Raising a lower bound with cutting planes, one fixed square at a time: 3 electrons in 3 orbitals of NC···H···CH=CH₂ with H1 1.18 Å from C2 and 1.48 Å from C4

The reacting complex NC···H···CH=CH₂, with H1 1.18 Å from C2 and 1.48 Å from C4, in a straight line. We keep 3 electrons in 3 atom-centred combinations of ROHF/6-31G orbitals of the doublet, and freeze the other 26. They are 1 = s(H1), 2 = sp(C2→H1), 3 = sp(C4).

Let a_p and b_p remove an up and a down electron from orbital p, and E_pq = a_p†a_q + b_p†b_q. Then H = Σ h_pq E_pq + ½ Σ (pq|rs) (E_pq E_rs − δ_qr E_ps) is defined by these rounded integrals, with h_pq = h_qp and (pq|rs) = (qp|rs) = (rs|pq). Any others are set to zero. That can drop small repulsion integrals, apart from their mean field, which we add to h. With that and the rounding, this H is only a model of the active space. Energies are in millihartree.
h11 = −1252, h22 = −1367, h33 = −1038, h12 = −415, h13 = −273, h23 = 51
(11|11) = 904, (11|22) = 505, (11|33) = 414, (22|22) = 797, (22|33) = 251, (33|33) = 650
(12|12) = 11, (13|13) = 9, (23|23) = 2
(11|12) = −4, (11|13) = −4, (11|23) = 3, (22|12) = −7, (22|13) = −9, (22|23) = 16, (33|12) = −12, (33|13) = −14, (33|23) = 14
(12|23) = −2, (13|23) = −2

E₀ is the lowest energy of this finite-basis H for 3 electrons with total spin 1/2. ⟨H⟩ is linear in the moments γ_pq = ⟨E_pq⟩ and Γ(pq|rs) = ⟨E_pq E_rs⟩ − δ_qr γ_ps, the spin-free one- and two-electron reduced density matrices (RDMs). As H is real, we can take the state to be real, with γ_pq = γ_qp and Γ(pq|rs) = Γ(rs|pq) = Γ(qp|sr). Minimizing ⟨H⟩ over all values of the moments that meet a chosen set of necessary conditions is a semidefinite program, and gives a lower bound (the variational 2-RDM method, or bootstrap).

Our operators are the excitations E_pq, the triplet excitations M_pq = √6 b_p†a_q, the singlet pairs S_pq = b_q a_p + b_p a_q, the triplet pairs T_pq = √6 a_q a_p, the hole pairs S† and T†, and c_p = √2 a_p and c†. The square roots only clear fractions. Averaging a state over all directions of its spin leaves γ and Γ unchanged, so we always do so, for trial states too. Then γ and Γ determine the averages of our operators' products. Normal ordering gives
⟨E_pq†E_rs⟩ = δ_pr γ_qs + Γ(qp|rs)
⟨M_pq†M_rs⟩ = 3δ_pr γ_qs − Γ(qp|rs) − 2Γ(qs|rp)
⟨S_pq†S_rs⟩ = Γ(pr|qs) + Γ(ps|qr)
⟨T_pq†T_rs⟩ = Γ(pr|qs) − Γ(ps|qr)
⟨c_p†c_q⟩ = γ_pq
For holes, replace γ_pq by 2δ_pq − γ_pq, and add 2δ_pq w_rs + 2δ_rs w_pq − δ_ps w_rq − δ_rq w_ps to each Γ(pq|rs), where w = δ − γ.

The N-representability conditions that we impose are:
- Sum rules, two for the number of electrons and one for the total spin: R = Σ γ_pp − 3, R_pq = Σ_r Γ(pq|rr) − 2γ_pq and V = Σ Γ(pq|qp) are zero.
- Box bounds: 0 ≤ γ_pp ≤ 2, 0 ≤ Γ(pp|qq) ≤ 4, and any other γ is within ±1 and Γ within ±2.
- ⟨A†A⟩ ≥ 0 for each single operator A above.
- The square O†O has ⟨O†O⟩ ≥ 0 for every real combination O of the operators in a chosen basis, so that their moment matrix ⟨A†B⟩ is positive semidefinite. It has a block for each type of operator, and the constant 1 counts as type E. Complete blocks give the P (S, T), Q (S†, T†) and G (E, M) conditions.

This H is small enough to diagonalize, so we do that first. To make a trial state, we take the main kets of the exact lowest state, and optimize and round their amplitudes. This trial state, which we don't normalize, gives an upper bound. In its kets, pq creates the singlet pair a_p†b_q† + a_q†b_p†, pp creates a_p†b_p†, and a lone p creates a_p†.
ψ = 100|22 3⟩ + 79|12 3⟩ + 55|11 3⟩ + 43|22 1⟩ − 41|11 2⟩ − 35|33 2⟩ − 23|13 2⟩ − 18|33 1⟩
Its energy is U ≈ −3350.721, and its correlation energy, counted from the determinant of its most occupied natural orbitals, is 16.2. The orbitals hold 0.82, 1.24 and 0.94 electrons. By the gap we mean U minus the lower bound, and by a gain or loss a rise or fall of the lower bound. We also solve with complete blocks beforehand, and use that bound and E₀ to judge our progress and decide when to stop.

We start with an empty basis. The bound is then −4294.

Instead of enlarging the basis, we now add cutting planes: single conditions ⟨O†O⟩ ≥ 0, in which O has up to 4 terms with fixed coefficients. The problem is then a linear program. The most violated cut on a few operators is the lowest eigenvector of their moment matrix at the minimizer. We also try 1 − θ times that matrix plus θ times the trial state's, which favours an O that nearly annihilates ψ. The eigenvectors are scaled and rounded to integers.

If the square averages to −v at the minimizer and to s in ψ, then moving the minimizer a fraction v/(v + s) of the way to ψ satisfies the cut. So its gain has the ceiling gap × v/(v + s). At each step we search all the operators, in the basis or not, for small sets that give a violated cut, and shortlist up to ten by cheap estimates that use ψ. We make their cuts for θ = 0, 0.5, 0.8 and 0.95, and discard any that the minimizer satisfies. We try the rest by solving again, and keep the best. Those that we show or work through are picked afterwards: the winner, and a random sample that favours cuts from the same set. Choices are made before rounding, and ties or very near ties are broken arbitrarily. Gains, losses and computed bounds follow from the rounded gaps, so a very small gain or loss shows as zero. Moments, matrix entries, weights and other diagnostics are each rounded from unrounded values, so they can disagree in the last digits, or show as zero when small. Numbers are computed in floating point unless they are called proved. Proved bounds are rounded outwards, and the windows between them come from the printed numbers. By the minimizer we mean the optimal moments, taken near their analytic centre if they aren't unique.

The dual solution is a certificate: it writes ⟨H⟩ as the bound plus nonnegative terms, such as weighted squares. A term's slack is its value in ψ, so the slacks add up to the gap and show where the bound, or ψ, falls short. In a tight certificate, an operator's square can therefore have a large weight only if the operator nearly annihilates ψ. A certificate's split into squares isn't unique, so squares that we quote in different places can come from different splits.

Step 1. The gap is 943. We try 15 cuts, and show 6.
Terms with most slack, taking at most one from each block: 571(1 − γ13) has 331; 131(1 + γ23) has 131.
The minimizer has γ23 = −1 (0.00 in ψ; coefficient 102 in ⟨H⟩, counting every term with this moment) and γ13 = 1 (0.42 in ψ; coefficient −546 in ⟨H⟩). For A = c1, B = c2 and C = c3,
⟨A†A⟩ = γ11 = 1
⟨A†B⟩ = γ12 = 1, ⟨B†B⟩ = γ22 = 1
⟨A†C⟩ = γ13 = 1, ⟨B†C⟩ = γ23 = −1, ⟨C†C⟩ = γ33 = 1
In ψ, these entries are 0.815; 0.863, 1.24; 0.419, −0.004, 0.944.
θ | O | ⟨O†O⟩ | in ψ | ceiling | gain
0 | A − B − C | −3.0 | 0.43 | 825 | 237
0.8 | 3A − 2B − 2C | −15 | 0.7 | 901 | 296
0.95 | 4A − 3B − 2C | −23 | 0.5 | 923 | 303
0 | M11 − M12 − M13 − M22 | −67 | 1.7 | 920 | 37
0 | M22 − M32 | −9.0 | 4.1 | 648 | 39
0 | S13 − S33 | −7.0 | 0.11 | 928 | 35
We keep the square of 4 c1 − 3 c2 − 2 c3. The operator c2 − 1.3 c1 takes an electron from the antibonding combination of sp(C2→H1) and s(H1), φ2 − 1.3φ1 (where φ_p is orbital p), which holds only 0.14 electrons. So its square averages to only 0.37 in ψ, against 1.2 for c2 alone.

Step 2. The gap is 640. We try 13 cuts, and show 6.
Terms with most slack: 360(1 − γ13) has 209; 535(1 − γ12) has 73; 22(2 − Γ(11|23)) has 48.
The minimizer has γ23 = 0.92 (0.00 in ψ; coefficient 102 in ⟨H⟩) and γ13 = 1 (0.42 in ψ; coefficient −546 in ⟨H⟩). For A = c1†, B = c2† and C = c3†,
⟨A†A⟩ = 2 − γ11 = 1
⟨A†B⟩ = −γ12 = −1, ⟨B†B⟩ = 2 − γ22 = 1
⟨A†C⟩ = −γ13 = −1, ⟨B†C⟩ = −γ23 = −0.92, ⟨C†C⟩ = 2 − γ33 = 1
In ψ, these entries are 1.185; −0.863, 0.759; −0.419, 0.004, 1.056.
θ | O | ⟨O†O⟩ | in ψ | ceiling | gain
0 | A + B + C | −2.8 | 0.44 | 553 | 225
0.8 | 2A + 2B + C | −6.7 | 0.27 | 615 | 225
0.95 | 7B + 6A + 3C | −65 | 1.9 | 622 | 208
0.5 | E31 − E33 | −4.0 | 0.57 | 560 | 37
0 | S11 + S22 | −8.0 | 3.1 | 461 | 22
0.95 | 3 S33 − 2 S13 | −44 | 0.1 | 639 | 36
We keep the square of 2 c1† + 2 c2† + c3†. The operator c2† + 0.8 c1† puts an electron into the bonding combination of sp(C2→H1) and s(H1), φ2 + 0.8φ1, which already holds 1.92 electrons. So its square averages to only 0.14 in ψ, against 0.76 for c2† alone.

Step 3. The gap is 415. We try 12 cuts, and show 6.
Terms with most slack: 22(2 − Γ(11|23)) has 48; the square of S22† with weight 77 has 29.
The minimizer has Γ(12|12) = −2 (0.31 in ψ; coefficient 11 in ⟨H⟩). For A = S11† and B = S22†,
⟨A†A⟩ = 4 − 4γ11 + 2Γ(11|11) = 0
⟨A†B⟩ = 2Γ(12|12) = −4, ⟨B†B⟩ = 4 − 4γ22 + 2Γ(22|22) = 0
In ψ, these entries are 1.27; 0.62, 0.38.
θ | O | ⟨O†O⟩ | in ψ | ceiling | gain
0 | A + B | −8.0 | 2.9 | 305 | 22
0.8 | 2B + A | −16 | 5.3 | 312 | 22
0 | E31 − E33 | −4.0 | 0.57 | 363 | 37
0.5 | M11 − M12 − M13 | −35 | 0.6 | 408 | 39
0.8 | 2 M11 − 2 M12 − 2 M13 − M32 | −180 | 3.3 | 408 | 52
0.8 | 2 S11 + S22 | −16 | 6.0 | 302 | 22
We keep the square of 2 M11 − 2 M12 − 2 M13 − M32. The operator M12 − 1.3 M11 takes an electron from the antibonding combination of sp(C2→H1) and s(H1), φ2 − 1.3φ1, which holds only 0.14 electrons. So its square averages to only 0.65 in ψ, against 2.0 for M12 alone.

Step 4. The gap is 363. We try 14 cuts, and show 6.
The minimizer has Γ(12|12) = −2 (0.31 in ψ; coefficient 11 in ⟨H⟩) and Γ(13|13) = −2 (0.08 in ψ; coefficient 9 in ⟨H⟩). For A = S11, B = S13, C = S22 and D = S33,
⟨A†A⟩ = 2Γ(11|11) = 0
⟨A†B⟩ = 2Γ(11|13) = 2.5, ⟨B†B⟩ = Γ(11|33) + Γ(13|31) = 1
⟨A†C⟩ = 2Γ(12|12) = −4, ⟨B†C⟩ = 2Γ(12|32) = 4, ⟨C†C⟩ = 2Γ(22|22) = 0
⟨A†D⟩ = 2Γ(13|13) = −4, ⟨B†D⟩ = 2Γ(13|33) = 4, ⟨C†D⟩ = 2Γ(23|23) = −4, ⟨D†D⟩ = 2Γ(33|33) = 0
In ψ, these entries are 0.534; 0.347, 0.54; 0.624, −0.032, 1.34; 0.163, 0.304, −0.088, 0.176.
θ | O | ⟨O†O⟩ | in ψ | ceiling | gain
0 | A − B + C + D | −44 | 2.8 | 341 | 38
0.95 | 4D − 3B + 2A + C | −253 | 4.3 | 357 | 52
0 | E12 + E21 − E33 | −11 | 1.1 | 330 | 23
0.95 | 3 M21 − 2 M22 + M32 | −123 | 5.5 | 347 | 9
0.8 | 2 S11 + S22 | −16 | 6.0 | 264 | 22
0.95 | 3 S33 − 2 S13 | −44 | 0.1 | 362 | 23
We keep the square of 4 S33 − 3 S13 + 2 S11 + S22.

Step 5. The gap is 311. We try 12 cuts, and show 6.
Terms with most slack: 16(2 − Γ(11|23)) has 34; the square of S22† with weight 78 has 30; 32Γ(22|22) has 21.
The minimizer has Γ(12|22) = −2 (0.56 in ψ; coefficient −14 in ⟨H⟩). For A = S12† and B = S22†,
⟨A†A⟩ = 2 − γ11 − γ22 + Γ(11|22) + Γ(12|21) = 0
⟨A†B⟩ = −2γ12 + 2Γ(12|22) = −5.17, ⟨B†B⟩ = 4 − 4γ22 + 2Γ(22|22) = 0
In ψ, these entries are 0.97; −0.60, 0.38.
θ | O | ⟨O†O⟩ | in ψ | ceiling | gain
0 | A + B | −10 | 0.2 | 305 | 18
0.95 | 3B + 2A | −62 | 0.1 | 310 | 18
0 | E12 + E21 − E33 | −11 | 1.1 | 283 | 22
0 | M13 + M23 | −11 | 0.3 | 303 | 18
0.8 | M21 − M22 + M32 | −34 | 3.1 | 285 | 9
0.5 | S11† + S22† | −8.0 | 2.9 | 228 | 18
We keep the square of E12 + E21 − E33. To see why E33 and E21 go together, note that E33|22 3⟩ = 0.5 E21|12 3⟩. These kets have amplitudes 100 and 79 in ψ, so they cancel in E33 − 0.63 E21. Its square averages to 0.44 in ψ, against 1.0 for E33 alone.

Step 6. The gap is 289.2. We try 11 cuts, and show 6.
The minimizer has γ13 = 1 (0.42 in ψ; coefficient −546 in ⟨H⟩). For A = c1†, B = c3† and C = c2†,
⟨A†A⟩ = 2 − γ11 = 1
⟨A†B⟩ = −γ13 = −1, ⟨B†B⟩ = 2 − γ33 = 1
⟨A†C⟩ = −γ12 = −0.583, ⟨B†C⟩ = −γ23 = −0.083, ⟨C†C⟩ = 2 − γ22 = 1
In ψ, these entries are 1.18; −0.42, 1.06; −0.86, 0.004, 0.76.
θ | O | ⟨O†O⟩ | in ψ | ceiling | gain
0 | 2A + 2B + C | −1.7 | 2.9 | 107 | 11.4
0.5 | 4A + 3C + 3B | −5.5 | 4.6 | 157 | 18.3
0.5 | M22 − M23 − M32 | −33 | 5.9 | 245 | 12.1
0.5 | S11 − S12 | −7.0 | 0.23 | 280 | 12.0
0.5 | S11 − S12 + S22 − S33 | −37 | 0.7 | 284 | 15.7
0.5 | T13† + T23† | −6.0 | 0.05 | 287 | 12.0
We keep the square of 4 c1† + 3 c2† + 3 c3†. The operator c1† + 1.3 c2† puts an electron into the bonding combination of s(H1) and sp(C2→H1), φ1 + 1.3φ2, which already holds 1.92 electrons. So its square averages to only 0.22 in ψ, against 1.2 for c1† alone.

Step 7. The gap is 270.9. We try 11 cuts, and show 6.
The minimizer has Γ(22|23) = −2 (0.03 in ψ; coefficient 32 in ⟨H⟩) and Γ(23|23) = 2 (−0.04 in ψ; coefficient 2 in ⟨H⟩). For A = M22, B = M23 and C = M32,
⟨A†A⟩ = 3γ22 − 3Γ(22|22) = 3
⟨A†B⟩ = 3γ23 − 3Γ(22|23) = 6.04, ⟨B†B⟩ = 3γ33 − 2Γ(22|33) − Γ(23|32) = 0
⟨A†C⟩ = −3Γ(22|23) = 6, ⟨B†C⟩ = −3Γ(23|23) = −6, ⟨C†C⟩ = 3γ22 − 2Γ(22|33) − Γ(23|32) = 0
In ψ, these entries are 1.71; −0.11, 1.30; −0.09, 0.13, 2.19.
θ | O | ⟨O†O⟩ | in ψ | ceiling | gain
0 | A − B − C | −33 | 5.9 | 230 | 12.2
0.95 | 2B − A + C | −57 | 10 | 230 | 12.9
0.95 | 4 E11 − 3 E12 | −43 | 2.9 | 254 | 12.3
0 | M11 + M21 | −8.0 | 0.38 | 259 | 8.4
0 | M22 − M23 + M31 − M32 | −54 | 4.7 | 249 | 19.8
0 | T13† + T23† | −7.5 | 0.05 | 269 | 15.0
We keep the square of M22 − M23 + M31 − M32. Note that M31|12 3⟩ = M32|22 3⟩. These kets have amplitudes 79 and 100 in ψ, so they cancel in M31 − 0.79 M32. Its square averages to 0.55 in ψ, against 1.2 for M31 alone.

Step 8. The gap is 251.1. We try 11 cuts, and show 6.
The minimizer has Γ(11|12) = 2 (0.33 in ψ; coefficient −8 in ⟨H⟩). For A = M11 and B = M21,
⟨A†A⟩ = 3γ11 − 3Γ(11|11) = 3
⟨A†B⟩ = −3Γ(11|12) = −6, ⟨B†B⟩ = 3γ11 − 2Γ(11|22) − Γ(12|21) = 1
In ψ, these entries are 1.65; −1.00, 0.73.
θ | O | ⟨O†O⟩ | in ψ | ceiling | gain
0 | A + B | −8.0 | 0.38 | 240 | 8.6
0.8 | 3B + 2A | −51 | 1.2 | 245 | 9.2
0.5 | E11 − E12 | −3.7 | 0.27 | 234 | 11.9
0.8 | E31 − E32 | −3.7 | 0.22 | 237 | 8.3
0.95 | 3 S11 − 2 S12 | −44 | 0.9 | 246 | 12.0
0 | T13† + T23† | −7.5 | 0.05 | 249 | 17.3
We keep the square of T13† + T23†. The operator T23† + 0.8 T13† puts an electron into the bonding combination of sp(C2→H1) and s(H1), φ2 + 0.8φ1, which already holds 1.92 electrons. So its square averages to only 0.051 in ψ, against 1.3 for T23† alone.

Step 9. The gap is 233.8. We try 11 cuts, and show 4.
The minimizer has Γ(11|12) = 2 (0.33 in ψ; coefficient −8 in ⟨H⟩). For A = S11 and B = S12,
⟨A†A⟩ = 2Γ(11|11) = 0
⟨A†B⟩ = 2Γ(11|12) = 4, ⟨B†B⟩ = Γ(11|22) + Γ(12|21) = 2
In ψ, these entries are 0.53; 0.664, 1.03.
θ | O | ⟨O†O⟩ | in ψ | ceiling | gain
0 | A − B | −6.0 | 0.23 | 225 | 9.6
0.8 | 3A − 2B | −40 | 0.9 | 229 | 10.7
0.8 | 2 E23 − E11 | −3.0 | 2.7 | 123 | 1.0
0.5 | M23 + M32 − M33 | −31 | 7.9 | 186 | 2.2
We keep the square of 3 S11 − 2 S12. Note that S11|11 3⟩ = S12|12 3⟩. These kets have amplitudes 55 and 79 in ψ, so they cancel in S11 − 0.7 S12. Its square averages to 0.11 in ψ, against 0.53 for S11 alone.

Step 10. The gap is 223.1. We try 9 cuts, and show 6.
The minimizer has Γ(11|23) = 2 (−0.17 in ψ; coefficient 6 in ⟨H⟩). For A = E11 and B = E23,
⟨A†A⟩ = γ11 + Γ(11|11) = 1
⟨A†B⟩ = Γ(11|23) = 2, ⟨B†B⟩ = γ33 + Γ(23|32) = 1
In ψ, these entries are 1.08; −0.168, 0.23.
θ | O | ⟨O†O⟩ | in ψ | ceiling | gain
0 | A − B | −2.0 | 1.6 | 124 | 9.4
0.8 | 2B − A | −3.0 | 2.7 | 117 | 1.8
0.95 | 2 E13 + 2 E23 − E11 | −19 | 0.5 | 217 | 1.7
0.5 | E11 − E32 | −2.0 | 1.9 | 114 | 9.4
0.8 | M23 + M32 − M33 | −31 | 7.9 | 178 | 2.6
0.5 | S11 − S13 | −8.0 | 0.38 | 213 | 2.4
We keep the square of E11 − E23.

Step 11. The gap is 213.7. We try 13 cuts, and show 7.
Terms with most slack: the square of S22† with weight 81 has 31; 30Γ(22|22) has 20.
The minimizer has Γ(12|12) = −2 (0.31 in ψ; coefficient 11 in ⟨H⟩) and Γ(23|23) = 2 (−0.04 in ψ; coefficient 2 in ⟨H⟩). For A = S11, B = S22 and C = S33,
⟨A†A⟩ = 2Γ(11|11) = 0
⟨A†B⟩ = 2Γ(12|12) = −4, ⟨B†B⟩ = 2Γ(22|22) = 0
⟨A†C⟩ = 2Γ(13|13) = 4, ⟨B†C⟩ = 2Γ(23|23) = 4, ⟨C†C⟩ = 2Γ(33|33) = 0
In ψ, these entries are 0.53; 0.62, 1.34; 0.16, −0.09, 0.18.
θ | O | ⟨O†O⟩ | in ψ | ceiling | gain
0 | A + B − C | −24 | 3.2 | 189 | 2.5
0.8 | 2A − 2C + B | −64 | 5.7 | 196 | 3.0
0.95 | 3C − 2A | −48 | 1.8 | 206 | 2.3
0.5 | E11 − E13 | −3.8 | 0.70 | 180 | 2.2
0.5 | M23 + M32 − M33 | −33 | 7.9 | 172 | 2.7
0.95 | S11 − S13 | −7.3 | 0.38 | 203 | 2.1
0.95 | 4 S33† + 3 S13† − 3 S22† + S11† | −112 | 2.6 | 209 | 0.5
We keep the square of 2 S11 − 2 S33 + S22.

Steps 12 to 15, showing only what we keep:
step | gap | θ | O | ⟨O†O⟩ | in ψ | ceiling | gain
12 | 210.7 | 0 | 3 S11† + 2 S12† | −12 | 2.6 | 173 | 19.0
13 | 191.7 | 0.5 | 2 S11 − S12 | −0.67 | 0.51 | 109 | 6.0
14 | 185.7 | 0 | E21 − E23 − E33 | −9.3 | 0.72 | 172 | 1.5
15 | 184.2 | 0.8 | 2 M12 + 2 M23 + 2 M32 − M33 | −163 | 23 | 161 | 1.3

With 15 cuts, the bound is −3533.6 and the gap is 182.9. We stop here, because our limited search finds no candidate that gains much, though a wider one might. These are the cuts' weights in the final certificate, and what each is now worth:
step | gain when added | weight now | loss if removed now
1 | 303 | 24 | 533
2 | 225 | 1.3 | 1.0
3 | 52 | 0.52 | 56.0
4 | 52 | 0.31 | 80.3
5 | 22 | 4.0 | 28.6
6 | 18.3 | 7.3 | 40.3
7 | 19.8 | 0.38 | 20.6
8 | 17.3 | 2.4 | 13.2
9 | 10.7 | 0 | 0.0
10 | 9.4 | 7.6 | 14.6
11 | 3.0 | 0.065 | 3.9
12 | 19.0 | 3.1 | 24.8
13 | 6.0 | 10 | 6.0
14 | 1.5 | 0.16 | 1.4
15 | 1.3 | 0.0093 | 1.3
Putting the cuts' terms into the basis instead (28 more operators), so that the solver can choose the coefficients, leaves a gap of 54.6.

For comparison, we can always take the most violated cut that we find, with θ = 0. To offset the factors √6, we divide the violations in blocks M, T and T† by 3 before comparing them. That gives these cuts and gaps: S12 − S22 − S23 − S33 → 898; S12† − S13† + S22† → 884; S11† + S13† + S22† → 862; S11 + S12 − S13 + S33 → 795; S11 + S12 + S13 − S22 → 788; S11† − S12† − S22† + S33† → 786; S12† + S22† + S23† − S33† → 769; S13 − S23 − S33 → 749; S11† − S13† + S22† − S33† → 740; S12† + S13† − S23† + S33† → 731. After as many cuts, the search above had 213.7.

Completing every block, which gives all of P, Q and G, would leave a gap of 0.660. Adding the T1 and T2 conditions as well, ⟨O†O + OO†⟩ ≥ 0 for every cubic O, would leave 0.019.

For a proof in whole numbers, we take the conditions that we chose, and leave out operators or split blocks wherever that loses little. We then search for whole numbers near their sum-of-squares certificate for 4⟨H⟩, by lattice reduction and simulated annealing, having found nothing good enough for 2⟨H⟩.

Single squares, with |O|² = O†O: 17|E12 + E21 − E33|² + 28|E11 − E23|² + 2|2 M11 − 2 M12 − 2 M13 − M32|² + 2|M22 − M23 + M31 − M32|² + 51|S13|² + |4 S33 − 3 S13 + 2 S11 + S22|² + 41|2 S11 − S12|² + 167|S33†|² + 418|S22†|² + 13|3 S11† + 2 S12†|² + 71|T12†|² + 10|T13† + T23†|² + 94|4 c1 − 3 c2 − 2 c3|² + 31|4 c1† + 3 c2† + 3 c3†|²
Sum rules: −2856 R + 1236 R11 − 56 R12 − 56 R13 + 636 R22 + 104 R23 + 370 R33 − 2 V
Subtract the averages of all these from 4⟨H⟩. For example, these coefficients of 4⟨H⟩ split as follows:
γ12: −3320 = −3432 (single squares) + 112 (sum rules)
γ13: −2184 = −2296 (single squares) + 112 (sum rules)
Γ(12|22): −56 = −56 (sum rules)
Γ(12|33): −96 = −40 (single squares) − 56 (sum rules)
Γ(13|22): −72 = −20 (single squares) − 56 (sum rules) + 4 (remainder)
The remainder is −14134 + γ22 + 10γ23 − 8Γ(11|12) + 2Γ(12|12) − 4Γ(12|32) + 4Γ(13|13) + 4Γ(13|22) − 4Γ(13|23) − 8Γ(13|33) + 128Γ(22|22) + 4Γ(23|23) + 8Γ(23|33) + 549Γ(33|33), which by the box bounds is at least −14236.
So E₀ ≥ −14236/4. The computed bound was −3533.6, so this shorter proof gives up 25.4.

With the trial state, we have proved −3559.0 ≤ E₀ ≤ −3350.7, a window of 208.3, or 13 times ψ's correlation energy. Our earlier diagonalization gave E₀ ≈ −3350.74, so the lower bound is off by 208.26 and the upper by 0.04.